Choosing N-representability conditions beyond P, Q and G: 6 electrons in 6 orbitals of the molecule OCN=[SiH2] with its Si–H9 bond stretched to 3.65 Å

The molecule CH₅NOSi (SMILES OCN=[SiH2]), with its Si–H9 bond stretched from 1.46 to 3.65 Å. Bond lengths in Å: N–Si 1.61; Si–H8 1.45. We keep 6 electrons in 6 localized RHF/6-31G orbitals, and freeze the other 34. Filled in the mean field: 1 = σ(Si–H8), 2 = π(N–Si), 3 = σ(Si–H9). Empty: 4 = σ*(N–Si–H9), 5 = π*(N–Si), 6 = σ*(Si–H8).

H = Σ h_pq E_pq + ½ Σ (pq|rs)(E_pq E_rs − δ_qr E_ps), where E_pq = a_p†a_q + b_p†b_q, and a and b annihilate up and down electrons. Our bounds are for this finite model, defined by these rounded integrals, with h_pq = h_qp, (pq|rs) = (qp|rs) = (rs|pq) and all others zero. Repulsion integrals under 10 were replaced by their mean field. All energies are in millihartree.
h11 = −2121, h22 = −1775, h33 = −1440, h44 = −1484, h55 = −1563, h66 = −1426, h12 = 4, h13 = −82, h14 = −22, h16 = −47, h23 = 3, h25 = 26, h34 = 239, h36 = −72, h45 = −5, h46 = 54, h56 = 2
(11|11) = 556, (11|22) = 250, (11|33) = 216, (11|44) = 229, (11|55) = 302, (11|66) = 497, (22|22) = 480, (22|33) = 182, (22|44) = 258, (22|55) = 382, (22|66) = 269, (33|33) = 333, (33|44) = 313, (33|55) = 217, (33|66) = 220, (44|44) = 331, (44|55) = 261, (44|66) = 240, (55|55) = 371, (55|66) = 305, (66|66) = 485
(13|13) = 15, (14|14) = 20, (15|15) = 26, (16|16) = 116, (25|25) = 115, (34|34) = 136, (35|35) = 18, (36|36) = 19, (45|45) = 16, (46|46) = 21, (56|56) = 18
(11|14) = 51, (11|16) = −62, (11|25) = −48, (11|34) = −78, (11|36) = 55, (11|46) = −44, (22|13) = 11, (22|16) = 32, (22|25) = 118, (22|34) = −66, (22|46) = 28, (33|14) = −26, (33|16) = 23, (33|25) = −31, (33|34) = 39, (33|36) = −12, (44|14) = −21, (44|16) = 21, (44|25) = 10, (44|34) = 26, (44|36) = −13, (55|13) = 22, (55|16) = 40, (55|25) = 32, (55|34) = −81, (55|46) = 14, (66|14) = 43, (66|16) = −72, (66|25) = −34, (66|34) = −82, (66|36) = 43, (66|46) = −32
(12|15) = −14, (12|56) = −10, (13|14) = −12, (13|16) = 27, (13|34) = −24, (14|16) = −31, (15|26) = −10, (15|35) = 15, (15|45) = −10, (15|56) = 19, (16|34) = −10, (16|36) = −16, (16|46) = 26, (25|34) = 13, (25|46) = 13, (34|46) = −13, (35|45) = −15, (36|46) = −17

How cheaply can we bound the energy E of the lowest singlet to within 0.4? The variational 2-RDM (two-electron reduced density matrix) lower bound, or bootstrap, is a semidefinite program. Its unknowns are the one- and two-body moments (expectation values), and it minimizes ⟨H⟩ under conditions that the true state meets. The moments that it finds, the minimizer, need not be those of any state. They can be taken real, and averaged over spin rotations. We start with the sum rules ⟨N⟩ = 6, ⟨E_pq N⟩ = 6⟨E_pq⟩ and ⟨S²⟩ = 0, and with ⟨O†O⟩ ≥ 0 for every O that removes two electrons (the P condition), adds two (Q) or moves one (G). At each step we try further conditions, going on to larger ones, up to a limit, if none gains much. We shortlist them by their results, and from that list keep the cheapest that meets the target, or else the cheapest that gains at least half as much as the best.

For orbital 1, say, α1 = a1†a1, β1 = b1†b1, α1′ = 1 − α1, n1 = E11, m1 = 2 − n1, S1 is its spin, and z1 and d1 project on zero and double occupation. A configuration lists the number of electrons in each orbital. The upper bound comes from a trial state, here the lowest singlet eigenvector, at −6847.849. Its main configurations, with their weights rounded down, are 222000 74.0%, 220200 18.0%, 202020 3.3%, 210210 0.92%, 200220 0.89%, 212010 0.60%. Numbers are computed in floating point unless they are called proved. Proved bounds are rounded outwards. Unproved energies and gains can be off by 1 in their last digit, as we round them so that they add up. Working uses the printed numbers, an expectation value given without working uses the unrounded moments, and a 0 may be a small number rounded.

Step 1. P, Q and G give −6858.600, which leaves a gap of 10.751. We show a few of the moments, rounded, in units of 10⁻⁴. We mostly pick ones that differ a lot from the trial state's, or that a test below depends on.
moment | meaning | trial state | minimizer
d5 | π*(N–Si) doubly occupied | 441 | 557
m2m3 | holes in π(N–Si) times holes in σ(Si–H9) | 569 | 1962
m2n5 | holes in π(N–Si) times electrons in π*(N–Si) | 1889 | 2349
m3n5 | holes in σ(Si–H9) times electrons in π*(N–Si) | 596 | 1976
E52 | an electron from π(N–Si) to π*(N–Si) | −1220 | −1017
E61² | a pair from σ(Si–H8) to σ*(Si–H8) | −1677 | −1910
E53E45 | electrons from σ(Si–H9) to π*(N–Si) and from π*(N–Si) to σ*(N–Si–H9) | 31 | 295
Against the trial state, the minimizer changes the terms of H that move no electrons by +11.15. Among the others, it saves most on moving an electron from π(N–Si) to π*(N–Si) (−3.71), then a pair from σ(Si–H8) to σ*(Si–H8) (−2.70), then a pair from π(N–Si) to π*(N–Si) (−2.24).
With K = n4 + n5 + n6 electrons excited, ⟨K(K − 1)⟩/⟨K⟩ would be 1 for double excitations alone. It is 1.21 in the trial state and 1.71 in the minimizer, whose excitations come in larger bunches.

To find the numbered tests, we scan thousands of simple inequalities at the minimizer, and pick a few that it breaks, favouring short ones with a large estimated gain.

Erdahl's T2 condition is ⟨O†O + OO†⟩ ≥ 0 for any sum O of products of a creator followed by two annihilators. The three-body terms cancel.
(1) This tests the amplitude for moving an electron from π(N–Si) to π*(N–Si) with the T2 operators u = b5†b4a5, v = b5†b3a5 and w = b5†a2b4, writing (u,v) for ⟨u†v + vu†⟩.
(u,u) = ⟨β4α5β5′ + β4′α5′β5⟩ = ⟨½ n5 − d5 − ⅔ S4·S5⟩ = ½(1316) − 557 − ⅔(15) = 91
(v,v) = ⟨β3α5β5′ + β3′α5′β5⟩ = ⟨½ n5 − d5 − ⅔ S3·S5⟩ = ½(1316) − 557 − ⅔(1) ≈ 100
(w,w) = ⟨α2β4β5′ + α2′β4′β5⟩ = ⟨½ n4 − ¼ m2n4 + ¼ m2n5 − ¼ n4n5 − ⅓ S2·S4 + ⅓ S2·S5 − ⅓ S4·S5⟩ = ½(4432) − ¼(1940) + ¼(2349) − ¼(1927) − ⅓(−48) + ⅓(−158) − ⅓(15) ≈ 1795
(u,v) = ⟨b4†b3α5 − b4†b3β5⟩ = ⟨⅙ E43n5 + ⅓ E53E45⟩ = ⅙(40) + ⅓(295) = 105
(u,w) = ⟨−a5†a2β4 + a5†a2β5⟩ = ⟨½ E52n5 − ⅓ E52n4 − ⅙ E42E54⟩ = ½(346) − ⅓(−1343) − ⅙(684) ≈ 507
(v,w) = ⟨−a5†b3†b4a2⟩ = ⟨−⅙ E32E54 − ⅓ E52E34⟩ = −⅙(−568) − ⅓(293) = −3
For O = 4u − 2v − w, (O,O) = 16(91) + 4(100) + 1795 − 16(105) − 8(507) + 4(−3) = −2097, which is impossible. The trial state gives 592.

(2) This tests the amplitude for moving an electron from π(N–Si) to π*(N–Si) with the T2 operators u = E35a2, v = E32a5 and w = E32a2.
(u,u) = ⟨m2 − ½ m2m3 − ½ m2n5 + ½ m3n5 − 2 S3·S5⟩ = 1318 − ½(1962) − ½(2349) + ½(1976) − 2(1) = 148.5
(v,v) = ⟨m2 − ½ m2m3 − ½ m2n5 + ½ m3n5 − 2 S2·S3⟩ = 1318 − ½(1962) − ½(2349) + ½(1976) − 2(−39) = 228.5
(w,w) = ⟨½ m3 + z2 − ½ m2m3⟩ = ½(4353) + 497 − ½(1962) = 1692.5
(u,v) = ⟨−½ m2 + ¼ m2m3 + ¼ m2n5 − ¼ m3n5 + S2·S3 − S2·S5 + S3·S5⟩ = −½(1318) + ¼(1962) + ¼(2349) − ¼(1976) + (−39) − (−158) + 1 ≈ 45
(u,w) = ⟨−½ E52m2 + ½ E53E32⟩ = −½(347) + ½(−703) = −525
(v,w) = ⟨−½ E52m2 + ½ E52m3 − ½ E53E32⟩ = −½(347) + ½(−1300) − ½(−703) = −472
For O = 4u + 3v + 2w, (O,O) = 16(148.5) + 9(228.5) + 4(1692.5) + 24(45) + 16(−525) + 12(−472) = −1781.5, which is impossible. The trial state gives 1795. Mixing in 1781.5/3576.5 ≈ 50% of the trial state would repair it, so alone it can close at most that much of the gap.

T1 is like T2, but for products of three annihilators. T2′ extends T2 by letting each of its two squares add its own single annihilators, on any of the same orbitals, to O. Three sets in braces give the orbitals for each of O's three factors. Doublet or quartet limits O to that spin. We can ask that a few orbitals have a positive reduced density matrix, with only the electron numbers and spins that the other orbitals can complete. Its higher moments are new unknowns, shared with any other condition on those orbitals.
A condition's cost is its number of Lagrange multipliers: one for an equation or inequality, and r(r + 1)/2 for each spin block with r rows, which makes 2034 for P, Q and G. Its least eigenvalue is that of its matrix at the current minimizer, in the moments' units, with a row for each distinct product of operators. Its gain is the rise in the bound when we add it and solve again. A density matrix has a row for each allowed state. Higher moments are chosen to make the least eigenvalue as large as possible, even where kept conditions share them.
To search for good orbitals for a type of condition, we estimate the gains of many choices, solve with up to three of the most promising, and list the best. Other candidates may just take the orbitals of a numbered test. In all we solve with 16 conditions, and list 9.
condition | cost | least eigenvalue | gain
(2) alone | 1 | – | 0.271
(1) with any coefficients | 6 | −101 | 0.757
T1 on {2,5}{2,5}{4,6} | 39 | −117 | 1.670
T2 on {5}†{2,5}{3,4} | 46 | −187 | 0.997
T2 on {5}†{2,5}{1,3,4} | 99 | −192 | 1.122
density matrix of {2,3,5} | 105 | −14 | 1.613
doublet T2 on {2,5}†{3,4}{3,4,5,6} | 300 | −206 | 1.209
density matrices of {1,2,3}, {2,4,5} and {3,4,5} | 315 | −22 | 3.503
T2′ on {2,5}†{3,4}{3,4,5} | 321 | −191 | 1.486
We keep the density matrices of {1,2,3}, {2,4,5} and {3,4,5}, and the gap falls to 7.248.

Step 2.
moment | meaning | trial state | minimizer
m1n5 | holes in σ(Si–H8) times electrons in π*(N–Si) | 68 | 353
m2n5 | holes in π(N–Si) times electrons in π*(N–Si) | 1889 | 2036
n5n6 | electrons in π*(N–Si) times electrons in σ*(Si–H8) | 34 | 273
E52 | an electron from π(N–Si) to π*(N–Si) | −1220 | −1132
E64m2 | an electron from σ*(N–Si–H9) to σ*(Si–H8), times holes in π(N–Si) | −27 | 273

(3) This tests the amplitude for moving two electrons from σ(Si–H8) and π*(N–Si) to π(N–Si) and σ*(Si–H8) with the T2 operators u = E62a5, v = E65a2 and w = E12a2.
(u,u) = ⟨n5 − ½ m2n5 + ½ m2n6 − ½ n5n6 − 2 S2·S6⟩ = 135
(v,v) = ⟨n5 − ½ m2n5 + ½ m2n6 − ½ n5n6 − 2 S5·S6⟩ = 108
(w,w) = ⟨½ m1 + z2 − ½ m1m2⟩ = 495
(u,v) = ⟨−½ n5 + ¼ m2n5 − ¼ m2n6 + ¼ n5n6 − S2·S5 + S2·S6 + S5·S6⟩ = 90
(u,w) = ⟨−½ E21E65 − ½ E61E25⟩ = −170
(v,w) = ⟨½ E21E65⟩ = 127
For O = 3u − 3v + 2w, (O,O) = 9(135) + 9(108) + 4(495) − 18(90) + 12(−170) − 12(127) = −1017, which is impossible. The trial state gives 1454.

(4) This tests the amplitude for moving an electron from σ*(N–Si–H9) to σ*(Si–H8) with the T2 operators u = b6†a2a6, v = b4†a2a6 and w = b6†a2a4.
(u,u) = ⟨α2α6β6′ + α2′α6′β6⟩ = ⟨½ n6 − d6 + ⅔ S2·S6⟩ = 15
(v,v) = ⟨α2β4′α6 + α2′β4α6′⟩ = ⟨½ n6 + ¼ m2n4 − ¼ m2n6 − ¼ n4n6 + ⅓ S2·S4 + ⅓ S2·S6 + ⅓ S4·S6⟩ = 264
(w,w) = ⟨α2α4β6′ + α2′α4′β6⟩ = ⟨½ n4 − ¼ m2n4 + ¼ m2n6 − ¼ n4n6 + ⅓ S2·S4 + ⅓ S2·S6 + ⅓ S4·S6⟩ = 1970
(u,v) = ⟨b6†b4α2′ − b6†b4α6⟩ = ⟨−½ E64n6 + ⅓ E64m2 − ⅙ E62E24⟩ = 102
(u,w) = ⟨a6†a4 − a6†a4α2′ − a6†a4β6⟩ = ⟨½ E64 − ½ E64n6 − ⅙ E64m2 − ⅙ E62E24⟩ = −208
(v,w) = ⟨−a6†b6†b4a4⟩ = ⟨−½ E64²⟩ = −131
For O = 11u − 3v + w, (O,O) = 121(15) + 9(264) + 1970 − 66(102) + 22(−208) − 6(−131) = −4361, which is impossible. The trial state gives 2598.

Braces limit O to some orbitals.
We solve with 22 conditions, and list 12. From a long list like this one we also drop some at random, but never the best of all.
condition | cost | least eigenvalue | gain
(3) with any coefficients | 6 | −49 | 0.066
T1 on {2,5}{2,5}{4,6} | 39 | −53 | 0.505
T2 on {4,6}†{2}{4,6} | 46 | −56 | 0.146
T2′ on {4,6}†{2}{6} | 58 | −22 | 0.050
density matrix of {2,4,6} | 105 | −6.2 | 0.172
T2 on {1,6}†{2,5}{2,4,6} | 308 | −55 | 0.596
density matrices of {2,3,5}, {2,4,6} and {4,5,6} | 315 | −6.2 | 0.602
T1 on {1,6}{2,5}{1,3,4,6} | 355 | −70 | 1.032
doublet T2 on {2,5}†{1,3,4,6}{1,3,4,6} | 528 | −71 | 1.036
T2′ on {1,6}†{2,5}{1,4,6} | 673 | −61 | 0.728
T1 on {1,2,4,5,6} | 875 | −89 | 1.905
T1 on {1,2,3}{2,3,5}{4,5,6} | 900 | −110 | 2.307
We keep T1 on {1,2,4,5,6}, and the gap falls to 5.343.

Step 3.
moment | meaning | trial state | minimizer
m1m2 | holes in σ(Si–H8) times holes in π(N–Si) | 42 | 206
m1n5 | holes in σ(Si–H8) times electrons in π*(N–Si) | 68 | 256
m1n6 | holes in σ(Si–H8) times electrons in σ*(Si–H8) | 362 | 432
m2n4 | holes in π(N–Si) times electrons in σ*(N–Si–H9) | 578 | 894
E52 | an electron from π(N–Si) to π*(N–Si) | −1220 | −1160

(5) This tests the amplitude for moving an electron from σ(Si–H8) to σ(Si–H9) with the T2 operators u = b2†a1a6, v = b2†a1a4, w = b2†a3a6 and x = b3†a2a6.
(u,u) = ⟨α1β2′α6 + α1′β2α6′⟩ = ⟨½ m1 − ¼ m1m2 − ¼ m1n6 + ¼ m2n6 + ⅓ S1·S2 + ⅓ S1·S6 + ⅓ S2·S6⟩ = 38
(v,v) = ⟨α1β2′α4 + α1′β2α4′⟩ = ⟨½ m1 − ¼ m1m2 − ¼ m1n4 + ¼ m2n4 + ⅓ S1·S2 + ⅓ S1·S4 + ⅓ S2·S4⟩ = 251
(w,w) = ⟨β2′α3α6 + β2α3′α6′⟩ = ⟨½ m3 − ¼ m2m3 + ¼ m2n6 − ¼ m3n6 + ⅓ S2·S3 + ⅓ S2·S6 + ⅓ S3·S6⟩ = 1913
(x,x) = ⟨α2β3′α6 + α2′β3α6′⟩ = ⟨½ m2 − ¼ m2m3 − ¼ m2n6 + ¼ m3n6 + ⅓ S2·S3 + ⅓ S2·S6 + ⅓ S3·S6⟩ = 376
(u,v) = ⟨−a6†a4α1′ + a6†a4β2′⟩ = ⟨−⅙ E64m1 + ⅓ E64m2 − ⅙ E61E14 − ⅙ E62E24⟩ = 52
(u,w) = ⟨−a3†a1 + a3†a1β2′ + a3†a1α6⟩ = ⟨−½ E31 + ⅓ E31m2 + ⅙ E31n6 − ⅙ E32E21 − ⅙ E61E36⟩ = −271
(u,x) = ⟨−a1†b3†b2a2⟩ = ⟨−½ E12E32⟩ = −57
(v,w) = ⟨a3†a6†a4a1⟩ = ⟨⅙ E31E64 − ⅙ E61E34⟩ = −34
(v,x) = 0
(w,x) = ⟨−a3†b3†b2a2⟩ = ⟨−½ E32²⟩ = −49
For O = 7u − v + w + x, (O,O) = 49(38) + 251 + 1913 + 376 − 14(52) + 14(−271) + 14(−57) − 2(−34) − 2(0) + 2(−49) = −948, which is impossible. The trial state gives 871.

We solve with 14 conditions, and list 8.
condition | cost | least eigenvalue | gain
density matrices of all pairs | 225 | 0.30 | 0.000
doublet T2 on {1,3,4}†{2,4}{2,5} | 231 | −26 | 0.016
T2 on {2,3}†{4,6}{1,2,3} | 378 | −21 | 0.135
density matrices of {1,3,4}, {1,3,6}, {2,3,5} and {3,4,6} | 420 | −3.4 | 1.181
T2 on {2,5}†{1,3,4,6}{1,3,4,6} | 606 | −52 | 0.340
T1 on {4,5}{1,3,5}{2,3,4,5,6} | 846 | −57 | 0.694
T2′ on {3,4}†{1,3,4,6}{1,3,4,6} | 898 | −28 | 0.252
T1 on {1,2,3}{2,3,5}{4,5,6} | 900 | −68 | 1.102
We keep the density matrices of {1,3,4}, {1,3,6}, {2,3,5} and {3,4,6}, and the gap falls to 4.162.

Step 4.
moment | meaning | trial state | minimizer
m1m2 | holes in σ(Si–H8) times holes in π(N–Si) | 42 | 181
m1n5 | holes in σ(Si–H8) times electrons in π*(N–Si) | 68 | 240
m1n6 | holes in σ(Si–H8) times electrons in σ*(Si–H8) | 362 | 420
E52 | an electron from π(N–Si) to π*(N–Si) | −1220 | −1148
E52E43 | electrons from π(N–Si) to π*(N–Si) and from σ(Si–H9) to σ*(N–Si–H9) | −206 | −995
Against the trial state, the minimizer changes the terms of H that move no electrons by +6.23. Among the others, it saves most on moving two electrons from π(N–Si) and σ(Si–H9) to σ*(N–Si–H9) and π*(N–Si) (−2.05), then an electron from π(N–Si) to π*(N–Si) (−1.52), then an electron from σ(Si–H8) to σ(Si–H9) (−1.16).

(6) This tests the amplitude for moving an electron from σ(Si–H8) to σ(Si–H9) with the T2 operators u = b2†b1a6, v = b2†b1a4, w = a3†a2a6 and x = b2†b3a6.
(u,u) = ⟨β1β2′α6 + β1′β2α6′⟩ = ⟨½ m1 − ¼ m1m2 − ¼ m1n6 + ¼ m2n6 − ⅓ S1·S2 − ⅓ S1·S6 + ⅓ S2·S6⟩ = 34
(v,v) = ⟨β1β2′α4 + β1′β2α4′⟩ = ⟨½ m1 − ¼ m1m2 − ¼ m1n4 + ¼ m2n4 − ⅓ S1·S2 − ⅓ S1·S4 + ⅓ S2·S4⟩ = 246
(w,w) = ⟨α2α3′α6 + α2′α3α6′⟩ = ⟨½ m2 − ¼ m2m3 − ¼ m2n6 + ¼ m3n6 − ⅓ S2·S3 + ⅓ S2·S6 − ⅓ S3·S6⟩ = 399
(x,x) = ⟨β2′β3α6 + β2β3′α6′⟩ = ⟨½ m3 − ¼ m2m3 + ¼ m2n6 − ¼ m3n6 − ⅓ S2·S3 + ⅓ S2·S6 − ⅓ S3·S6⟩ = 1935
(u,v) = ⟨−a6†a4β1′ + a6†a4β2′⟩ = ⟨−⅓ E64m1 + ⅓ E64m2 + ⅙ E61E14 − ⅙ E62E24⟩ = 65
(u,w) = ⟨a3†b1†b2a2⟩ = ⟨½ E12E32⟩ = 60
(u,x) = ⟨−b3†b1 + b3†b1β2′ + b3†b1α6⟩ = ⟨−½ E31 + ⅙ E31m2 + ⅓ E31n6 + ⅙ E32E21 + ⅙ E61E36⟩ = −243
(v,w) = 0
(v,x) = ⟨a6†b3†b1a4⟩ = ⟨⅓ E31E64 + ⅙ E61E34⟩ = −93
(w,x) = ⟨a3†b3†b2a2⟩ = ⟨½ E32²⟩ = 33
For O = 17u − 3v − 3w + 2x, (O,O) = 289(34) + 9(246) + 9(399) + 4(1935) − 102(65) − 102(60) + 68(−243) + 18(0) − 12(−93) − 12(33) = −5183, which is impossible. The trial state gives 6044. So alone it can close at most 5183/11227 ≈ 46% of the gap.

We solve with 26 conditions, and list 12.
condition | cost | least eigenvalue | gain
(6) alone | 1 | – | 0.083
T2′ on {3,4,5}†{4}{2,3} | 231 | −12 | 0.012
T1 on {1,6}{1,5,6}{2,3,6} | 259 | −34 | 0.315
T2 on {2,3}†{4,6}{1,2,3} | 378 | −22 | 0.179
density matrices of {1,2,4}, {1,2,5}, {1,3,5} and {2,4,6} | 420 | −0.54 | 0.108
T2′ on {1,3,5} | 606 | −2.5 | 0.003
T1 on {1,2,3,4,5} | 875 | −62 | 0.723
T2 on {2,3,4,5,6}†{3,4}{1,3,4,5} | 2155 | −61 | 0.464
all of T1 | 2695 | −75 | 2.055
quartet T2 on {1,2,4,5,6}†{1,3,4,5,6}{2,3,4,5,6} | 2850 | −52 | 1.256
T2′ on {1,3,4,6} | 2928 | −24 | 0.266
T2′ on {1,2,3,4,5}†{3,5}{1,2,3,4,5} | 4725 | −66 | 0.566
We keep all of T1, and the gap falls to 2.107.

Step 5.
moment | meaning | trial state | minimizer
m1n5 | holes in σ(Si–H8) times electrons in π*(N–Si) | 68 | 126
m2n4 | holes in π(N–Si) times electrons in σ*(N–Si–H9) | 578 | 691
S2·S4 | spin correlation of π(N–Si) and σ*(N–Si–H9) | 0 | −13
E52 | an electron from π(N–Si) to π*(N–Si) | −1220 | −1160
E64 | an electron from σ*(N–Si–H9) to σ*(Si–H8) | −314 | −370

We solve with 5 conditions, and list 4.
condition | cost | least eigenvalue | gain
density matrices of {1,3,4,5} and {1,3,4,6} | 1720 | −0.41 | 0.739
quartet T2 on {1,2,4,5,6}†{1,3,4,5,6}{2,3,4,5,6} | 2850 | −9.1 | 0.133
T2′ on {1,3,4,6}†{1,3,6}{1,2,3,4,6} | 5131 | −4.3 | 0.073
doublet T2 on {1,2,3,4,6}†{1,3,4}{1,3,4,5,6} | 5565 | −24 | 0.173
The last addition has cut the gain of quartet T2 on {1,2,4,5,6}†{1,3,4,5,6}{2,3,4,5,6} from 1.256 to 0.133. We keep the density matrices of {1,3,4,5} and {1,3,4,6}, and the gap falls to 1.368.

Step 6.
moment | meaning | trial state | minimizer
m3 | holes in σ(Si–H9) | 4131 | 4189
n4 | electrons in σ*(N–Si–H9) | 4178 | 4244
m2n4 | holes in π(N–Si) times electrons in σ*(N–Si–H9) | 578 | 641
E52 | an electron from π(N–Si) to π*(N–Si) | −1220 | −1177
E52E64 | electrons from π(N–Si) to π*(N–Si) and from σ*(N–Si–H9) to σ*(Si–H8) | −26 | −296

We solve with 6 conditions, and list 5.
condition | cost | least eigenvalue | gain
density matrices of {1,2,4}, {1,2,5}, {1,2,6} and {1,5,6} | 420 | 0.06 | 0.003
doublet T2 on {2,5,6}†{1,2,5}{1,4,6} | 1326 | −2.4 | 0.009
T2′ on {1,2,4,5,6} | 10455 | −17 | 0.182
T2 on {1,2,3,4,5,6}†{1,3,4,5,6}{1,3,4,5,6} | 13155 | −17 | 0.152
T2′ on {1,2,3,4,5}†{1,2,3,4,6}{1,2,3,4,5,6} | 20428 | −50 | 0.769
We keep T2′ on {1,2,3,4,5}†{1,2,3,4,6}{1,2,3,4,5,6}, and the gap falls to 0.599.

We stop here, as the conditions have grown too costly.

These six additions cost 26453, and fall short of the target. Leaving out each addition in turn would lose 0.000, 0.000, 0.000, 0.076, 0.163 and 0.769. For comparison, P, Q and G would leave 3.295 with all of T1 at a cost of 2695, or 0.327 with all of T2′ at a cost of 30201.

For the conditions that we kept, the Lagrange multipliers write H as a constant plus terms with nonnegative expectation values (a sum-of-squares certificate, too long to print). Rounding them and the trial state, checking in exact arithmetic and rounding the result outwards proves −6848.449 ≤ E ≤ −6847.849.
Evaluating the certificate in the trial state shows where the remaining gap is, rounded so as to add up: 0.004 in P, 0.027 in Q, 0.084 in G, 0.003 in the density matrices of {1,2,3}, {2,4,5} and {3,4,5}, 0.054 in all of T1, 0.039 in the density matrices of {1,3,4,5} and {1,3,4,6} and 0.388 in T2′ on {1,2,3,4,5}†{1,2,3,4,6}{1,2,3,4,5,6}. The other conditions have under 0.001 each.